Certifying the spin gap of octadecanonaene in the Hubbard model

The molecule is C₁₈H₂₀, with the SMILES C=CC=CC=CC=CC=CC=CC=CC=CC=C. Its 18 carbons, numbered in that order, have one π orbital each, and the 17 bonds are 1–2–…–18. The Hamiltonian is H = −t Σ hᵢⱼ + U Σ nᵢ↑nᵢ↓, where hᵢⱼ = Σσ (c†ᵢσ cⱼσ + h.c.) hops along a bond. Here t = 1 and U = 1.5, so energies are in units of t.

For 18 π electrons in this finite lattice model, E(M) is the lowest energy with Sᶻ = M, that is, with total spin at least M. Is the ground state a singlet, and by what margin?

Bounds are rounded outwards (lower ones down, upper ones up). Gaps and percentages come from the rounded numbers.

The Hückel levels are ±1.973, ±1.892, ±1.759, ±1.578, ±1.355, ±1.094, ±0.803, ±0.491 and ±0.165, so 18 free electrons close a shell below a gap of 0.330. Atoms 1, 3, 5, 7, 9, 11, 13, 15 and 17 form one sublattice, against nine in the other, so Lieb's theorem gives S = 0, but not the size of the gap.

Free electrons have −22.22 at M = 0 and −21.89 at M = 1. With the interaction, matrix-product states of bond dimension 200 give E(0) ≤ −16.269 and E(1) ≤ −16.024.

The trial states suggest Δ = E(1) − E(0) ≈ 0.245, but a positive lower bound on Δ needs a lower bound on E(1) above −16.269. We minimize ⟨H⟩ over moments for which ⟨A†B⟩ is a positive semidefinite matrix, and verify the dual solution in interval arithmetic. The sector enters as ⟨A†Z⟩ = 0 for Z = Σnᵢ − 18 and, for M = 1, the total Sᶻ − 1. Moments are averaged over particle–hole conjugation and the twofold symmetry of H. Rung 0 draws A and B from 1, cᵢσ, nᵢ, nᵢ↑nᵢ↓, cᵢ↑cᵢ↓ and the spins Sᵢ, and each later rung adds a family, all together with adjoints, spin-rotated images and i ↔ j.

rung | added | moments | seconds | E(0) ≥ | E(1) ≥ | Δ ≥ | Δ ≤
0 | – | 378 and 657 | 0.6 | −22.220 | −21.889 | −5.620 | 6.196
1 | nᵢ↓cᵢ↑ on the 18 atoms | 495 and 891 | 0.9 | −16.917 | −16.636 | −0.367 | 0.893
2 | Sᶻᵢcⱼ↑ + S⁻ᵢcⱼ↓ on the 17 bonds | 903 and 1723 | 4.8 | −16.589 | −16.338 | −0.069 | 0.565
3 | Sᶻᵢcₖ↑ + S⁻ᵢcₖ↓ on the 16 pairs i, k two bonds apart | 1528 and 2987 | 20 | −16.482 | −16.256 | 0.013 | 0.458
4 | c†ᵢσ cⱼσ′ and cᵢσ cⱼσ′ on the 17 bonds | 2048 and 4189 | 45 | −16.466 | −16.237 | 0.032 | 0.442

Rung 3 is the first to prove Δ > 0, and the last bracket is 167% as wide as the expected gap. So the ground state is a singlet, and these bounds put every other spin at least 0.032 higher. The differences of each rung's two lower bounds, 0.281, 0.251, 0.226 and 0.229 from rung 1 on, are only estimates. At rung 2, a rotation-invariant mixture with only ⟨S²⟩ ≥ 2 has 903 moments and gives E(1) ≥ −16.589, a loss of 0.251.

Some uncertified moments at rung 4, beside the symmetry-averaged trial states', are:

moment | M = 0, optimum | M = 0, trial | M = 1, optimum | M = 1, trial
⟨Sᶻ₁⟩ | 0.000 | 0.000 | 0.139 | 0.142
⟨Sᶻ₂⟩ | 0.000 | 0.000 | −0.021 | −0.033
⟨Sᶻ₃⟩ | 0.000 | 0.000 | 0.113 | 0.132
⟨Sᶻ₄⟩ | 0.000 | 0.000 | −0.004 | −0.027
⟨Sᶻ₅⟩ | 0.000 | 0.000 | 0.091 | 0.116
⟨Sᶻ₆⟩ | 0.000 | 0.000 | 0.018 | −0.005
⟨Sᶻ₇⟩ | 0.000 | 0.000 | 0.072 | 0.091
⟨Sᶻ₈⟩ | 0.000 | 0.000 | 0.037 | 0.025
⟨h₁₂⟩ | 1.580 | 1.628 | 1.511 | 1.554
⟨h₂₃⟩ | 1.011 | 0.964 | 1.073 | 1.044
⟨h₃₄⟩ | 1.378 | 1.429 | 1.264 | 1.277
⟨h₄₅⟩ | 1.112 | 1.062 | 1.207 | 1.217
⟨h₅₆⟩ | 1.316 | 1.378 | 1.183 | 1.159
⟨h₆₇⟩ | 1.150 | 1.096 | 1.257 | 1.309
⟨h₇₈⟩ | 1.294 | 1.358 | 1.153 | 1.094
⟨h₈₉⟩ | 1.163 | 1.108 | 1.274 | 1.353

For other values of U the first rungs give these lower bounds on Δ.

U | E(0) ≤ | E(1) ≤ | difference | rung 1 | rung 2
1 | −18.071 | −17.803 | 0.268 | −0.069 | 0.086
2 | −14.653 | −14.429 | 0.224 | −0.659 | −0.218
4 | −9.965 | −9.806 | 0.159 | −1.373 | −0.615
8 | −5.691 | −5.598 | 0.093 | −1.373 | −0.657
16 | −2.966 | −2.918 | 0.048 | −0.864 | −0.419